Order of two Bloch levels at X in a tetragonal lattice with space group P4mm

A particle in the infinite continuum has H = −∇² + V, with

V = −0.1 C₁ + 0.2 C₂ − 0.1 C₃
C₁ = cos z
C₂ = sin z
C₃ = cos x cos z + cos y cos z

The coordinates are the phases bᵢ·r of the cell's reciprocal basis, so ∇² = ∂x² + ∂y² + 0.75∂z², with energies in units of ħ²b₁²/2m. Reciprocal vectors G = (h, j, l) have integer entries, and |G|² = h² + j² + 0.75l².

At Bloch vector k = (1/2, 0, 0), sector A is even under (x, y, z) → (x, −y, z), and odd under (−x, −y, z). Sector B is even under (−x, −y, z) and (x, −y, z). Bound their lowest levels, E_A and E_B, and Δ = E_B − E_A.

Bounds are rounded outwards (lower ones down, upper ones up). Percentages, and bounds on Δ for this V, come from the printed numbers.

Term by term V ≥ −(0.1×1 + 0.2×1 + 0.1×2) = −0.5, and subdividing the cell proves V ≥ v = −0.361.

Sector A has symmetrized waves of kinetic energy 0.25, 1, 1, …, of which nine are needed.

function | kinetic energy t | mean square
f₁ = sin(x/2) | 0.25 | 1/2
f₂ = sin(x/2) sin z | 1 | 1/4
f₃ = sin(x/2) cos z | 1 | 1/4
f₄ = sin(x/2) cos y cos z | 2 | 1/8
f₅ = sin(3x/2) cos z | 3 | 1/4
f₆ = sin(x/2) sin 2z | 3.25 | 1/4
f₇ = sin(x/2) cos 2z | 3.25 | 1/4
f₈ = sin(x/2) cos y sin 2z | 4.25 | 1/8
f₉ = sin(3x/2) sin 2z | 5.25 | 1/4

C₁f₁ = f₃
C₂f₁ = f₂
C₃f₁ = −(1/2) f₃ + f₄ + (1/2) f₅
Vf₁ = 0.2 f₂ − 0.05 f₃ − 0.1 f₄ − 0.05 f₅
C₁f₂ = (1/2) f₆
C₂f₂ = (1/2) f₁ − (1/2) f₇
C₃f₂ = −(1/4) f₆ + (1/2) f₈ + (1/4) f₉
Vf₂ = 0.1 f₁ − 0.025 f₆ − 0.1 f₇ − 0.05 f₈ − 0.025 f₉

So f₁ has energy θ = 0.25, and squared couplings (after normalization) w₂ = 0.2²/2 = 0.02, w₃ = 0.05²/2 = 0.00125, w₄ = 0.1²/4 = 0.0025 and w₅ = 0.05²/2 = 0.00125. Orthogonal to f₁ and f₂, H ≥ t + v ≥ 1 − 0.361 = 0.639. So E = 0.2189 is a lower bound if the Schur complement of H − E on f₁ and f₂ is nonnegative. Each other function lowers that by at most the product of its couplings over t + v − E, which leaves 1/2 × [[a, b], [b, c]], with
a = 0.0311 − 0.00125/0.4201 − 0.0025/1.4201 − 0.00125/2.4201 ≥ 0.02584
c = 0.39055 − 0.0053125/2.6701 − 0.000625/3.6701 − 0.0003125/4.6701 ≥ 0.38832
b = 0.1
As a > 0 and ac ≥ b², E_A ≥ 0.2189. From above, f₁ + u f₂ has energy (0.25 + 0.2 u + 0.5 u²)/(1 + 0.5 u²), and u = −0.26 gives E_A ≤ 0.2243.

Sector B starts at t = 0.25, 1, 1, …, of which nine are needed.

function | t | mean square
g₁ = cos(x/2) | 0.25 | 1/2
g₂ = cos(x/2) cos z | 1 | 1/4
g₃ = cos(x/2) sin z | 1 | 1/4
g₄ = cos(x/2) cos y cos z | 2 | 1/8
g₅ = cos(3x/2) cos z | 3 | 1/4
g₆ = cos(x/2) cos 2z | 3.25 | 1/4
g₇ = cos(x/2) sin 2z | 3.25 | 1/4
g₈ = cos(x/2) cos y sin 2z | 4.25 | 1/8
g₉ = cos(3x/2) sin 2z | 5.25 | 1/4

C₁g₁ = g₂
C₂g₁ = g₃
C₃g₁ = (1/2) g₂ + g₄ + (1/2) g₅
Vg₁ = −0.15 g₂ + 0.2 g₃ − 0.1 g₄ − 0.05 g₅
C₁g₃ = (1/2) g₇
C₂g₃ = (1/2) g₁ − (1/2) g₆
C₃g₃ = (1/4) g₇ + (1/2) g₈ + (1/4) g₉
Vg₃ = 0.1 g₁ − 0.1 g₆ − 0.075 g₇ − 0.05 g₈ − 0.025 g₉

Here θ = 0.25, and w₂ = 0.15²/2 = 0.01125, w₃ = 0.2²/2 = 0.02, w₄ = 0.1²/4 = 0.0025 and w₅ = 0.05²/2 = 0.00125. Keeping g₁ and g₃, with E = 0.1971 below 1 − 0.361:
a = 0.0529 − 0.01125/0.4419 − 0.0025/1.4419 − 0.00125/2.4419 ≥ 0.02519
c = 0.40145 − 0.0078125/2.6919 − 0.000625/3.6919 − 0.0003125/4.6919 ≥ 0.39831
b = 0.1
As a > 0 and ac ≥ b², E_B ≥ 0.1971. From above, g₁ + u g₃ has energy (0.25 + 0.2 u + 0.5 u²)/(1 + 0.5 u²), and u = −0.26 gives E_B ≤ 0.2243.

So far −0.0272 ≤ Δ ≤ 0.0054, which leaves the order open. Now let P project on a sector's n functions of least kinetic energy, listed above or not. Ritz's upper bound ignores the rest. Schur's lower bound keeps the couplings to them, but lowers V to −0.361 among them. Aronszajn's lowers W = V + 0.361 ≥ 0 to WP(PWP)⁻¹PW, and also bounds the second level, which Temple's inequality needs.

sector | n | Ritz (upper) | Schur | Aronszajn | Temple | (upper − best lower)/splitting | time
A | 1 | 0.250 | 0.199 | 0.205 | 0.185 | 362% | 4 ms
A | 3 | 0.2227 | 0.2203 | 0.2203 | 0.2164 | 19% | 5 ms
A | 7 | 0.22130 | 0.22063 | 0.22064 | 0.21912 | 5.3% | 4 ms
A | 17 | 0.2207295 | 0.2207213 | 0.2207214 | 0.2206790 | 0.065% | 6 ms
A | 38 | 0.22072196 | 0.22072192 | 0.22072192 | 0.22072169 | 0.00032% | 8 ms
B | 1 | 0.250 | 0.179 | 0.190 | 0.160 | 482% | 5 ms
B | 3 | 0.2105 | 0.2078 | 0.2079 | 0.2037 | 21% | 5 ms
B | 7 | 0.20900 | 0.20818 | 0.20819 | 0.20629 | 6.5% | 5 ms
B | 17 | 0.208291 | 0.208280 | 0.208280 | 0.208225 | 0.088% | 5 ms
B | 38 | 0.20828104 | 0.20828100 | 0.20828100 | 0.20828069 | 0.00032% | 5 ms

Hence −0.01244096 ≤ Δ ≤ −0.01244088, and B is lower. Among all the levels at this k (uncertified), E_A is band 2 and E_B is band 1.

First-order perturbation theory gives Δ = 0, missing the splitting. Second order gives 0.25 − 0.02125/0.75 − 0.0025/1.75 − 0.00125/2.75 ≈ 0.219784 for A, which is provably too low, by about 7.5% of |Δ|. For B it gives 0.25 − 0.03125/0.75 − 0.0025/1.75 − 0.00125/2.75 ≈ 0.206450, which is provably too low, by about 15% of |Δ|.

By Hellmann–Feynman, ⟨C⟩ is a level's slope in that term's amplitude. Every term has mean 0 in f₁ and g₁. The means in the converged states are uncertified, and the last column is proved.

term | mean in state A | in state B | Δ without the term
C₁ | 0.06 | 0.18 | [−0.000001, 0.000001]
C₂ | −0.25 | −0.24 | [−0.0132, −0.0131]
C₃ | 0.005 | 0.13 | [−0.000001, 0.000001]